Coupled CH₃ tops in N,N-dimethylformamide

In N,N-dimethylformamide (SMILES CN(C)C=O), top 1 is a CH₃ on N and top 2 a CH₃ on N, with top 1 nearer to the O atom. Let φᵢ be top i's angle from the potential's minimum, right-handed about the bond that points out to it. With pᵢ = −i∂/∂φᵢ, yᵢ = 1 − cos 3φᵢ and sᵢ = sin 3φᵢ, the model on the torus is, in cm⁻¹,

H = 5.35p₁² + 5.51p₂² − 0.13p₁p₂ + 175y₁ + 413y₂ − 9y₁y₂ + 65s₁s₂.

The potential was fitted to MP2/def2-TZVP energies of relaxed structures (rms error 10 cm⁻¹), and the kinetic terms come from the moments of inertia; the rounded numbers define H. Each pᵢ is conserved modulo 3. Let E(σ₁,σ₂) be the lowest level with pᵢ ≡ σᵢ, and bound E(0,0), E(1,0), E(0,1), E(1,1) and E(1,−1) well enough to order them. All claims are about this model, not about experiment.

Bounds, including derived ones and the separated tops' levels, are rounded outwards (lower ones down, upper ones up), unless marked ≈. The percentage comes from the printed numbers.

First separate the tops, using −0.13p₁p₂ ≥ −0.065(p₁² + p₂²), −9y₁y₂ ≥ −4.5(y₁² + y₂²) and 65s₁s₂ ≥ −32.5(s₁² + s₂²), with y² = 2y − s². Then H ≥ h₁ + h₂, with h₁ = 5.285p₁² + 166y₁ − 28s₁² and h₂ = 5.445p₂² + 404y₂ − 28s₂². Plane waves with a bounded tail give their two lowest levels from below: h₁ has 51.5 and 153.765 for σ = 0, and 51.53 and 153.072 for σ = ±1; h₂ has 90.506 and 267.226 for σ = 0, and 90.506 and 267.216 for σ = ±1. The sum of the two tops' lowest levels bounds a sector's lowest level. The smaller sum with one top excited, β, bounds its next level.

sector | separable bound | β
(0,0) | 142.006 | 244.271
(1,0) | 142.036 | 243.578
(0,1) | 142.006 | 244.271
(1,1) | 142.036 | 243.578
(1,−1) | 142.036 | 243.578

Against the upper bound E(0,0) ≤ 158.640583 found below, this is 16.6 too low (10% of E(0,0), in 500 ms), whereas the product state closest to the last Ritz vector below gives E(0,0) ≤ 159.52, 0.88 higher. Switching on one coupling at a time (uncertified), −0.13p₁p₂ moves the level by −0.0026 and leaves a slack of 0.91; −9y₁y₂ moves the level by −0.21 and leaves a slack of 0.42; 65s₁s₂ moves the level by −0.77 and leaves a slack of 15.

In waves with pᵢ = σᵢ + 3kᵢ, the diagonal is the kinetic energy plus 579, and the elements for a step in (p₁, p₂) are −83 for ±(3, 0), −202 for ±(0, 3), −18.5 for ±(3, 3) and 14 for ±(3, −3). Keep |kᵢ| ≤ M. The Ritz vector's mean and variance, evaluated exactly, go into Temple's inequality with β. In the table it first beats the separable bound at M = 3, where it is 158.946 − 311.61/(244.271 − 158.946) ≈ 155.29 for E(0,0). Differences between sectors are taken before the levels' bounds are rounded.

M | E(0,0) | E(1,0) − E(0,0) | E(0,1) − E(0,0) | E(1,1) − E(1,−1) | time
1 | [−584, 217] | [−910, 803] | [−936, 805] | [−1092, 1098] | 9 ms
2 | [118, 165] | [−48, 47] | [−52, 48] | [−55, 55] | 20 ms
3 | [155.2, 159.0] | [−3.8, 3.7] | [−5.0, 3.9] | [−6, 6] | 40 ms
4 | [158.51, 158.65] | [−0.12, 0.16] | [−0.24, 0.15] | [−0.25, 0.25] | 60 ms
5 | [158.6381, 158.6407] | [0.0177, 0.0229] | [−0.0052, 0.0029] | [−0.006, 0.006] | 80 ms
6 | [158.640558, 158.640583] | [0.020273, 0.020324] | [0.000094, 0.000183] | [−7×10⁻⁵, 7×10⁻⁵] | 100 ms
7 | [158.640582, 158.640583] | [0.020298, 0.020299] | [0.00015648, 0.00015706] | [−4.5×10⁻⁷, 4.2×10⁻⁷] | 200 ms
8 | [158.640582, 158.640583] | [0.020298, 0.020299] | [0.00015690, 0.00015691] | [−1.96×10⁻⁸, −1.60×10⁻⁸] | 200 ms
9 | [158.640582, 158.640583] | [0.020298, 0.020299] | [0.00015690, 0.00015691] | [−1.7824×10⁻⁸, −1.7814×10⁻⁸] | 300 ms

The sign of E(1,0) − E(0,0) is fixed at M = 5, the sign of E(0,1) − E(0,0) is fixed at M = 6 and the sign of E(1,1) − E(1,−1) is fixed at M = 8. The last row's bounds also put E(1,0) − E(0,1) in [0.020141, 0.020142] and E(1,1) − E(1,0) in [0.00015686, 0.00015687], so the order in N,N-dimethylformamide is E(0,0) < E(0,1) < E(1,0) < E(1,1) < E(1,−1). The splitting E(1,0) − E(0,0) is 608.51 to 608.55 MHz. For independent tops the splittings would add; here the mean of E(1,±1) departs from that by an amount in [−2.96×10⁻⁸, −2.95×10⁻⁸]. Alone, and uncertified, −0.13p₁p₂ would make E(1,1) − E(1,−1) equal to −9.4×10⁻⁹, and 65s₁s₂ to −5.9×10⁻¹⁰.

Gaps and ratios use the printed bounds unless stated. Intermediate decimals and uncertified values are each rounded from full precision. The conclusions use the row M = 9.